Ground-state bootstrap of two planar rotors with ferromagnetic coupling

The angles φⱼ have period 2π, and nⱼ = −i ∂/∂φⱼ has no cut-off. H = n₁² + n₂² + V, with
  V = cos φ₁ + cos φ₂ − 2 cos(φ₁ − φ₂) − cos 2φ₂.
Bound the ground energy E₀ on both sides.

Bounds, including derived ones, are rounded outwards (lower ones down, upper ones up). Gaps and growth factors come from the printed numbers.

The ground state is invariant under (φ₁, φ₂) → (−φ₁, −φ₂). For an angle θ, write i[H, θ] = 2κm with [θ, m] = i, and V′ = i[m, V]. The stationarity of m sin tθ is the recursion 2κt⟨m cos tθ m⟩ = ⟨V′ sin tθ⟩ − ½κt³⟨cos tθ⟩. For instance, at t = 1:
  θ = φ₁: κ = 1, m = n₁, V′ = −sin φ₁ + 2 sin(φ₁ − φ₂)
    ⟨m cos θ m⟩ = −0.25 − 0.25⟨cos φ₁⟩ + 0.5⟨cos φ₂⟩ + 0.25⟨cos 2φ₁⟩ − 0.5⟨cos(2φ₁ − φ₂)⟩
  θ = φ₁ − φ₂: κ = 2, m = 0.5n₁ − 0.5n₂, V′ = −0.5 sin φ₁ + 0.5 sin φ₂ + 2 sin(φ₁ − φ₂) − sin 2φ₂
    ⟨m cos θ m⟩ = (4 − ⟨cos φ₁⟩ − ⟨cos φ₂⟩ + 2⟨cos(φ₁ + φ₂)⟩ − 4⟨cos(φ₁ − φ₂)⟩ + ⟨cos(2φ₁ − φ₂)⟩ + ⟨cos(φ₁ − 2φ₂)⟩ − 4⟨cos(2φ₁ − 2φ₂)⟩ − 2⟨cos(φ₁ − 3φ₂)⟩)/16
  θ = 2φ₂: κ = 4, m = 0.5n₂, V′ = −0.5 sin φ₂ − sin(φ₁ − φ₂) + sin 2φ₂
    ⟨m cos θ m⟩ = (2 − ⟨cos φ₂⟩ + 2⟨cos(φ₁ + φ₂)⟩ − 8⟨cos 2φ₂⟩ + ⟨cos 3φ₂⟩ − 2⟨cos(φ₁ − 3φ₂)⟩ − 2⟨cos 4φ₂⟩)/32

For a real periodic F, H is the local energy ε = (H exp F)/exp F plus a positive form in the operators ∂ⱼ − ∂ⱼF. Take
  F = −0.7 cos φ₁ − 1.2 cos φ₂ + 0.3 cos(φ₁ − φ₂)
  ∂₁F = 0.7 sin φ₁ − 0.3 sin(φ₁ − φ₂)
  ∂₂F = 1.2 sin φ₂ + 0.3 sin(φ₁ − φ₂)
  ε = −1.055 + 0.66 cos φ₁ + 0.01 cos φ₂ + 0.245 cos 2φ₁ − 1.4 cos(φ₁ − φ₂) − 0.28 cos 2φ₂ − 0.21 cos(2φ₁ − φ₂) − 0.36 cos(φ₁ − 2φ₂) + 0.09 cos(2φ₁ − 2φ₂)
A sum of squares proves ε ≥ −2.56, so E₀ ≥ −2.56. With more harmonics,
  F = −0.84 cos φ₁ − 1.29 cos φ₂ − 0.05 cos 2φ₁ + 0.42 cos(φ₁ − φ₂) + 0.02 cos 2φ₂ + 0.04 cos(φ₁ − 2φ₂)
  ε = −1.37105 + 0.6146 cos φ₁ + 0.064 cos φ₂ + 0.1528 cos 2φ₁ + 0.0252 cos(φ₁ + φ₂) − 1.0568 cos(φ₁ − φ₂) − 0.05435 cos 2φ₂ + 0.084 cos 3φ₁ − 0.3528 cos(2φ₁ − φ₂) + 0.004 cos(φ₁ + 2φ₂) − 0.3418 cos(φ₁ − 2φ₂) − 0.0516 cos 3φ₂ + 0.005 cos 4φ₁ − 0.042 cos(3φ₁ − φ₂) + 0.1428 cos(2φ₁ − 2φ₂) − 0.0864 cos(φ₁ − 3φ₂) + 0.0008 cos 4φ₂ − 0.004 cos(3φ₁ − 2φ₂) + 0.0504 cos(2φ₁ − 3φ₂) + 0.0032 cos(φ₁ − 4φ₂) + 0.004 cos(2φ₁ − 4φ₂)
Now ε ≥ −2.45, so E₀ ≥ −2.45.

At level L, an operator O combines products of up to L of V's exponentials, and of up to L − 1 with one nⱼ. Every state has ⟨O†O⟩ ≥ 0, and the ground state is stationary and has ⟨O†[H, O]⟩ ≥ 0 too. The least and greatest ⟨H⟩ that they allow bound E₀, by exactly checked semidefinite duals. The gap is from the lower bound to the best trial energy, relative to the energy gained from V, −E₀ ≈ 2.29.

L | operators | lower, from ⟨O†O⟩ alone | lower | upper | gap | seconds
1 | 11 | −2.44 | −2.41 | none | 0.052 | 0.09
2 | 45 | −2.301 | −2.2921 | −1.39 | 7.5×10⁻⁴ | 0.7
3 | 109 | −2.2923 | −2.2903834 | −2.11 | 1.6×10⁻⁶ | 13

Trial states give E₀ ≤ −2.219 (a product state) and E₀ ≤ −2.2903798 (all |nⱼ| ≤ 15). With constraints left out at level 2:

restriction | lower | distance from the best trial energy grows by
no exponential multiplies an nⱼ | −2.317 | ×15
⟨O†[H, O]⟩ ≥ 0 only at level 1, stationarity kept | −2.2999 | ×5.5
no product of two exponentials | −2.304 | ×7.9
no new operator uses φ₁ | −2.2969 | ×3.8
no new operator uses φ₁ − φ₂ | −2.2945 | ×2.4

The constraints bound other means too. The last two columns are uncertified.

mean of | certified at level 2, with ⟨H⟩ ≤ the trial energy | an optimum of ⟨O†O⟩ ≥ 0 at level 1 | product state
cos(φ₁ − φ₂) | [0.7030, 0.7085] | 0.73 | 0.65
cos φ₁ | [−0.7662, −0.7598] | −0.73 | −0.78
cos φ₂ | [−0.8232, −0.8172] | −0.80 | −0.84
cos 2φ₂ | [0.4697, 0.4728] | 0.47 | 0.50
n₁² | [0.485, 0.501] | 0.38 | 0.50
n₁n₂ | [−0.1493, −0.1446] | −0.12 | 0 within 10⁻⁴
n₂² | [0.676, 0.692] | 0.64 | 0.71

O = −sin φ₁ − sin φ₂ + 0.1 sin(φ₁ − φ₂) − 0.2 sin 2φ₂ has zero mean, ⟨O[H, O]⟩ ≤ 1.128 and ⟨O²⟩ ≥ 0.621, so E₁ − E₀ ≤ 1.817 (diagonalization gives 1.656). Second-order perturbation theory gives −2.125, which is provably too high. The harmonic approximation min V + ½Σω, with min V ≈ −5 and ω ≈ 2.08, 3.96, gives −1.98, which is provably too high.